Critical couplings of the tail 1/r⁴ + 1/r⁶ + 2/r⁸ outside a hard core, from Birman–Schwinger traces

In the continuum in three dimensions, H = −∇² − g v(r) (ħ = 1, mass ½), with v(r) = 1/r⁴ + 1/r⁶ + 2/r⁸ outside a hard core at r = 1, where the wavefunction vanishes. Bound states with ℓ = 0 appear at couplings g₁ < g₂ < …. Bound the first two from the sums Tₙ = Σⱼ gⱼ⁻ⁿ, then repeat for ℓ = 1 and for ℓ = 2.

Bounds are rounded outwards (lower ones down, upper ones up). Percentages come from the printed numbers.

At zero energy the decaying radial function is f/r, with f″ = −g v f and f(∞) = 1. It fits the core when the Jost function D(g) = f(1) vanishes. In f = Σ(−g)ⁿfₙ, with f₀ = 1, the step from v fₙ to fₙ₊₁ turns r^(−p) into r^(2−p)/((p − 2)(p − 1)). With D = Σ(−g)ⁿdₙ:

v f₀ = 1/r⁴ + 1/r⁶ + 2/r⁸
f₁ = 1/(6r²) + 1/(20r⁴) + 1/(21r⁶)
d₁ = 1/6 + 1/20 + 1/21 = 37/140 ≈ 0.2642857
v f₁ = 1/(6r⁶) + 13/(60r⁸) + 181/(420r¹⁰) + 31/(210r¹²) + 2/(21r¹⁴)
f₂ = 1/(120r⁴) + 13/(2520r⁶) + 181/(30240r⁸) + 31/(23100r¹⁰) + 1/(1638r¹²)
d₂ = 1/120 + 13/2520 + 181/30240 + 31/23100 + 1/1638 = 66193/3088800 ≈ 0.02143001
d₃ ≈ 0.0008337208, d₄ ≈ 0.00001898512, d₅ ≈ 2.834885×10⁻⁷, d₆ ≈ 2.988108×10⁻⁹

Decimals are shown rounded, and later steps use unrounded values. D is the determinant Π(1 − g/gⱼ) of a positive kernel, so T₁ = d₁, T₂ = d₁T₁ − 2d₂, and so on by Newton's identities:

T₂ = 1369/19600 − 66193/1544400 = 510563/18918900 ≈ 0.02698693
T₃ = 18890831/2648646000 − 2449141/432432000 + 2445458401/977728752000 ≈ 0.003969778
T₄ ≈ 0.0010491556 − 0.0005783300 + 0.0002203405 − 0.0000759405 ≈ 0.0006152256
T₅ ≈ 0.00009642248, T₆ ≈ 0.00001515313

Positivity means Tₙ^(−1/n) < g₁ < Tₙ₋₁/Tₙ. By Bonferroni's inequalities, the first zero of D cut off at order n is a lower bound for odd n and an upper one for even n. A validated node count gives 6.357305 < g₁ < 6.357306, and brackets give each printed bound's relative error, from the middle of that interval.

n | Tₙ^(−1/n) | Tₙ₋₁/Tₙ | zero at order n
1 | 3.78 (41%) | none | 3.78 (41%)
2 | 6.08 (4.4%) | 9.80 (54%) | none
3 | 6.315 (0.67%) | 6.80 (7.0%) | 6.05 (4.8%)
4 | 6.3495 (0.12%) | 6.453 (1.5%) | 6.396 (0.61%)
5 | 6.3557 (0.025%) | 6.381 (0.37%) | 6.3548 (0.039%)
6 | 6.35696 (0.0054%) | 6.3633 (0.094%) | 6.35744 (0.0021%)

Four traces also define a 2×2 Ritz problem, (T₁ − gT₂)(T₃ − gT₄) = (T₂ − gT₃)², or g² − 65.72152g + 380.2067 = 0. Its roots G₁ ≈ 6.4104 and G₂ ≈ 59.311 give g₁ ≤ 6.411, 1.8 times closer than T₃/T₄, and g₂ ≤ 59.4. Taking G₂⁻⁴ ≈ 8.08×10⁻⁸ out of T₄ raises that trace's bound from 6.34952 to g₁ ≥ 6.34973, which removes 2.7% of its error. Taking G₁⁻² ≈ 0.024335 out of T₂ gives g₂ ≥ 19.4, which is 20% below the node count's g₂ ≈ 24.285.

For ℓ = 1, the divisor is (p − 2)(p + 1):
v f₀ = 1/r⁴ + 1/r⁶ + 2/r⁸
f₁ = 1/(10r²) + 1/(28r⁴) + 1/(27r⁶)
d₁ = 1/10 + 1/28 + 1/27 = 653/3780 ≈ 0.1727513
v f₁ = 1/(10r⁶) + 19/(140r⁸) + 1031/(3780r¹⁰) + 41/(378r¹²) + 2/(27r¹⁴)
f₂ = 1/(280r⁴) + 19/(7560r⁶) + 1031/(332640r⁸) + 41/(49140r¹⁰) + 1/(2430r¹²)
d₂ = 1/280 + 19/7560 + 1031/332640 + 41/49140 + 1/2430 = 57989/5559840 ≈ 0.01042998
d₃ ≈ 0.0003234808, d₄ ≈ 6.126333×10⁻⁶
T₂ = 426409/14288400 − 57989/2779920 = 4588643/510810300 ≈ 0.008983067
T₃ ≈ 0.00155183666 − 0.00180179222 + 0.00097044236 ≈ 0.0007204868
T₄ ≈ 0.00012446505 − 0.00009369317 + 0.00005588173 − 0.00002450533 ≈ 0.00006214828
Then g² − 108.8290g + 1117.115 = 0, so 11.263 ≤ g₁ ≤ 11.48 and, from T₂, 26.8 ≤ g₂ ≤ 97.4.

For ℓ = 2, the divisor is (p − 2)(p + 3):
v f₀ = 1/r⁴ + 1/r⁶ + 2/r⁸
f₁ = 1/(14r²) + 1/(36r⁴) + 1/(33r⁶)
d₁ = 1/14 + 1/36 + 1/33 = 359/2772 ≈ 0.1295094
v f₁ = 1/(14r⁶) + 25/(252r⁸) + 557/(2772r¹⁰) + 17/(198r¹²) + 2/(33r¹⁴)
f₂ = 1/(504r⁴) + 25/(16632r⁶) + 557/(288288r⁸) + 17/(29700r¹⁰) + 1/(3366r¹²)
d₂ = 1/504 + 25/16632 + 557/288288 + 17/29700 + 1/3366 = 2311567/367567200 ≈ 0.006288828
d₃ ≈ 0.0001634860, d₄ ≈ 2.667909×10⁻⁶
T₂ = 128881/7683984 − 2311567/183783600 ≈ 0.004195023
T₃ ≈ 0.00054329480 − 0.00081446225 + 0.00049045798 ≈ 0.0002192905
T₄ ≈ 0.00002840018 − 0.00002638178 + 0.00002117297 − 0.00001067164 ≈ 0.00001251973
Then g² − 158.2710g + 2437.137 = 0, so 16.812 ≤ g₁ ≤ 17.29 and, from T₂, 34.3 ≤ g₂ ≤ 141.0.

In these two cases node counts give g₁ ≈ 11.294 and 16.888, and g₂ ≈ 35.321 and 46.866, so g₂/g₁ goes from 3.82 to 3.13 and 2.78. Bargmann's 1/T₁ now falls short of g₁ by 49% and 54%, and T₂^(−1/2) by 6.6% and 8.6%. Since 17.29 < 19.4, the first ℓ = 2 level binds before the second ℓ = 0 level.